Spin-1 Ising chain, with J₁, J₂, L and D

An infinite chain has spins S = 0 or ±1. The energy is the sum over i of w = J₁Sᵢ₋₁Sᵢ + J₂Sᵢ₋₂Sᵢ + LSᵢ₋₂Sᵢ₋₁²Sᵢ + DSᵢ². Bound the least energy per site, E₀, over all sequences, for (J₁, J₂, L, D) = (−3, 3, −1, 2), (2, −1, 2, 1) and (2, −4, 3, 2).

A sequence is a walk v → v′ on 9 states, the last two symbols, and w(x) is the cost of appending x. For any function u, u(v′) − u(v) telescopes, so E₀ ≥ min [w + u(v′) − u(v)] over all steps. Any cycle's mean cost is an upper bound, and the best u reaches the minimum mean cycle.

For (−3, 3, −1, 2), no step is cheaper than appending − to +−, so E₀ ≥ −3 − 3 + 1 + 2 = −3. Howard's policy iteration chooses one step p from each state, at first the cheapest. It keeps the best cycle, reroutes the states that miss it, and solves u(v) = w − (cycle mean) + u(v′) along p. The next round takes the steps of least w + u(v′). The table gives each round's p, after rerouting, and its u.

v | w(+) | w(0) | w(−) | p₁ | u₁
++ | 1 | 0 | 3 | 0 | 0
+0 | 5 | 0 | −1 | − | −2/3
+− | 7 | 0 | −3 | − | −7/3
0+ | −1 | 0 | 5 | + | −1/3
00 | 2 | 0 | 2 | + | 7/3
0− | 5 | 0 | −1 | − | −1/3
−+ | −3 | 0 | 7 | + | −7/3
−0 | −1 | 0 | 5 | + | −2/3
−− | 3 | 0 | 1 | 0 | 0

Round 1: repeating (0−−0++) gives E₀ ≤ −2/3. Take u = u₁. Then no excess Δ = w + u(v′) − u(v) + 2/3 is negative:

v | u | Δ(+) | Δ(0) | Δ(−)
++ | 0 | 5/3 | 0 | 4/3
+0 | −2/3 | 6 | 11/3 | 0
+− | −7/3 | 23/3 | 7/3 | 0
0+ | −1/3 | 0 | 1/3 | 11/3
00 | 7/3 | 0 | 2/3 | 0
0− | −1/3 | 11/3 | 1/3 | 0
−+ | −7/3 | 0 | 7/3 | 23/3
−0 | −2/3 | 0 | 11/3 | 6
−− | 0 | 4/3 | 0 | 5/3

Δ vanishes along −0 → 0+ → ++ → +0 → 0− → −− → −0, which repeats (++0−−0), so E₀ = (J₁ − J₂ + 2D)/3 = −2/3. No other cycle ties. A cheapest fault, …(++0−−0) ++0−0 (++0−−0)…, pays 1/3 on 0− → −0. Now vary L alone. As E₀ is concave, certificates at the crossings and limits (not shown) prove the whole table.

a ground state | E₀ | range
(+) | 2 + L | L ≤ −8/3
(++0−−0) | −2/3 | −8/3 ≤ L ≤ −1/3
(++−−) | −1 − L | L ≥ −1/3

For (2, −1, 2, 1), no step is cheaper than appending − to ++, so E₀ ≥ −2 + 1 − 2 + 1 = −2.

v | w(+) | w(0) | w(−) | p₁ | u₁ | p₂ | u₂
++ | 4 | 0 | −2 | − | −5/4 | − | −4/3
+0 | 0 | 0 | 2 | + | 0 | + | 0
+− | 0 | 0 | 2 | + | 1/2 | 0 | 1/3
0+ | 3 | 0 | −1 | − | −1/4 | − | −1/3
00 | 1 | 0 | 1 | − | 3/4 | − | 1
0− | −1 | 0 | 3 | + | −1/2 | + | −1/3
−+ | 2 | 0 | 0 | 0 | 1/4 | 0 | 1/3
−0 | 2 | 0 | 0 | − | −1/4 | − | 0
−− | −2 | 0 | 4 | + | −3/2 | + | −4/3

Gaps are relative to the full range of the energy per site, from the minimum to the maximum mean cycle, 13/3.
Round 1: repeating (+−+0) gives E₀ ≤ −1/4. The worst step, +− → −0, gives E₀ ≥ −1/4 − 1/2 = −3/4, a gap of 12%.
Round 2: repeating (+−0−+0) gives E₀ ≤ −1/3. Take u = u₂. Then no excess Δ = w + u(v′) − u(v) + 1/3 is negative:

v | u | Δ(+) | Δ(0) | Δ(−)
++ | −4/3 | 13/3 | 5/3 | 0
+0 | 0 | 0 | 4/3 | 2
+− | 1/3 | 1/3 | 0 | 2/3
0+ | −1/3 | 7/3 | 2/3 | 0
00 | 1 | 0 | 1/3 | 0
0− | −1/3 | 0 | 2/3 | 7/3
−+ | 1/3 | 2/3 | 0 | 1/3
−0 | 0 | 2 | 4/3 | 0
−− | −4/3 | 0 | 5/3 | 13/3

Δ vanishes along 0− → −+ → +0 → 0+ → +− → −0 → 0−, which repeats (+0+−0−), so E₀ = (J₂ + 2D − J₁)/3 = −1/3. No other cycle ties. A cheapest fault, …(+0+−0−) +−0− (+0+−0−)…, pays 1/3 on −+ → +−. Now vary L alone.

a ground state | E₀ | range
(+−) | L − 2 | L ≤ 5/3
(+0+−0−) | −1/3 | 5/3 ≤ L ≤ 7/3
(++−−) | 2 − L | L ≥ 7/3

For (2, −4, 3, 2), no step is cheaper than appending + to +0, so E₀ ≥ −4 + 2 = −2.

v | w(+) | w(0) | w(−) | p₁ | u₁
++ | 3 | 0 | 1 | 0 | 1
+0 | −2 | 0 | 6 | + | 0
+− | −1 | 0 | 5 | + | 1
0+ | 4 | 0 | 0 | 0 | 1
00 | 2 | 0 | 2 | + | 4
0− | 0 | 0 | 4 | + | 2
−+ | 5 | 0 | −1 | 0 | 1
−0 | 6 | 0 | −2 | − | 1
−− | 1 | 0 | 3 | 0 | 2

Round 1: repeating (+0) gives E₀ ≤ −1. Take u = u₁. Then no excess Δ = w + u(v′) − u(v) + 1 is negative:

v | u | Δ(+) | Δ(0) | Δ(−)
++ | 1 | 4 | 0 | 2
+0 | 0 | 0 | 5 | 9
+− | 1 | 0 | 1 | 7
0+ | 1 | 5 | 0 | 1
00 | 4 | 0 | 1 | 1
0− | 2 | 0 | 0 | 5
−+ | 1 | 6 | 0 | 0
−0 | 1 | 7 | 4 | 0
−− | 2 | 1 | 0 | 4

Δ vanishes along +0 → 0+ → +0, which repeats (+0), so E₀ = (J₂ + D)/2 = −1. The only other such cycles, (+−) and (0−), share no state with it or each other, so there is no residual entropy. Now vary L alone.

a ground state | E₀ | range
(+−) | L − 4 | L ≤ 3
(+0) | −1 | 3 ≤ L ≤ 7
(++−−) | 6 − L | L ≥ 7